Proving the ground-state spin of a seven-site cluster with nine bonds as the repulsion varies

The seven sites have one orbital each, and the nine bonds are 1–2–…–7, 1–5, 2–7 and 4–6. The Hamiltonian is H = −t Σ hᵢⱼ + U Σ nᵢ↑nᵢ↓ + V Σ (nᵢ − 1)(nⱼ − 1), where hᵢⱼ = Σσ (c†ᵢσ cⱼσ + h.c.) hops along a bond. Here t = 1 and V = 3 on the bonds, so energies are in units of t.

E(S) is the finite model's lowest energy with five electrons and total spin S. Which spin is lowest at each point of 6 ≤ U ≤ 24?

Lower bounds are rounded down, intervals where the spin is proved are rounded inwards, and those that contain a crossing outwards. Percentages come from the printed intervals.

The one-electron levels are −2.655, −1.211, −0.618 (twice), 1.618 (twice) and 1.866, so five free electrons leave an open shell, with one in the two orbitals at −0.618. Values on a grid prove nothing in between, but each E is a minimum of functions linear in U, and so is concave. It therefore lies above the chord through any two lower bounds, between their points, and below the straight line ⟨H(U)⟩ of any one trial state, whose slope is that state's number of doubly occupied sites. The lower bounds below come from verified Cholesky factorizations (the numbers of multiplets are 490 for S = 1/2 and 224 for S = 3/2; 1.0 s in all), and the lines from the lowest state at each point, rounded upwards.

U | E(1/2) ≥ | line above E(1/2) | E(3/2) ≥ | line above E(3/2) | other spins ≥
6 | −7.1729 | −12.3257 + 0.8589U | −6.3635 | −8.9672 + 0.434U | −3.0432
8 | −5.8998 | −9.3359 + 0.4296U | −5.6809 | −7.7812 + 0.2626U | −3.0432
10 | −5.3027 | −7.3576 + 0.2055U | −5.2642 | −6.9026 + 0.1639U | −3.0432
11 | −5.1244 | −6.8314 + 0.1552U | −5.1168 | −6.5734 + 0.1325U | −3.0432
12 | −4.9866 | −6.4567 + 0.1226U | −4.9968 | −6.3011 + 0.1088U | −3.0432
14 | −4.7850 | −5.9484 + 0.0832U | −4.8143 | −5.8839 + 0.0765U | −3.0432
16 | −4.6432 | −5.6111 + 0.0606U | −4.6831 | −5.5839 + 0.0564U | −3.0432
19 | −4.4943 | −5.2689 + 0.0408U | −4.5441 | −5.2684 + 0.0382U | −3.0432
24 | −4.3372 | −4.9179 + 0.0243U | −4.3972 | −4.9399 + 0.0227U | −3.0432

The lines above E(3/2) from U = 19 and 24 meet at U ≈ 21.194, at a height of −4.4588. The nearest rival chord, under E(1/2), is at −4.4254 there and clears both ends too, so S = 3/2 on that whole interval. Between U = 11 and 12, the chord under E(3/2) minus the line −6.8314 + 0.1552U above E(1/2) goes from 0.0074 to −0.0278, which gives S = 1/2 from 11 up to 11.21. Between U = 12 and 11, the chord under E(1/2) minus the line −6.3011 + 0.1088U above E(3/2) goes from 0.0089 to −0.0201, which gives S = 3/2 from 12 down to 11.70. The points were chosen one at a time, each near the middle of a long stretch that was still open. Using every interval's chords and the lines from its two ends, they decide this much:

point added | proved | share of the range left open
6 and 24 | S = 1/2 on (6, 7.07); S = 3/2 on (23.58, 24) | 92%
16 | S = 1/2 on (6, 7.17); S = 3/2 on (15.81, 18.11) and (20.28, 24) | 60%
12 | S = 1/2 on (6, 7.28); S = 3/2 on (11.97, 12.38), (14.7, 18.11) and (20.28, 24) | 51%
10 | S = 1/2 on (6, 7.38) and (9.45, 10.53); S = 3/2 on (11.82, 12.38), (14.7, 18.11) and (20.28, 24) | 44%
14 | S = 1/2 on (6, 7.38) and (9.45, 10.53); S = 3/2 on (11.82, 18.11) and (20.28, 24) | 31%
19 | S = 1/2 on (6, 7.38) and (9.45, 10.53); S = 3/2 on (11.82, 24) | 19%
8 | S = 1/2 on (6, 10.53); S = 3/2 on (11.82, 24) | 7.2%
11 | S = 1/2 on (6, 11.21); S = 3/2 on (11.7, 24) | 2.7%

The doublet and the quartet cross somewhere in 11.21 ≤ U ≤ 11.70. At U = 11 their lines' slopes are 0.1552 and 0.1325, so raising U favours the quartet.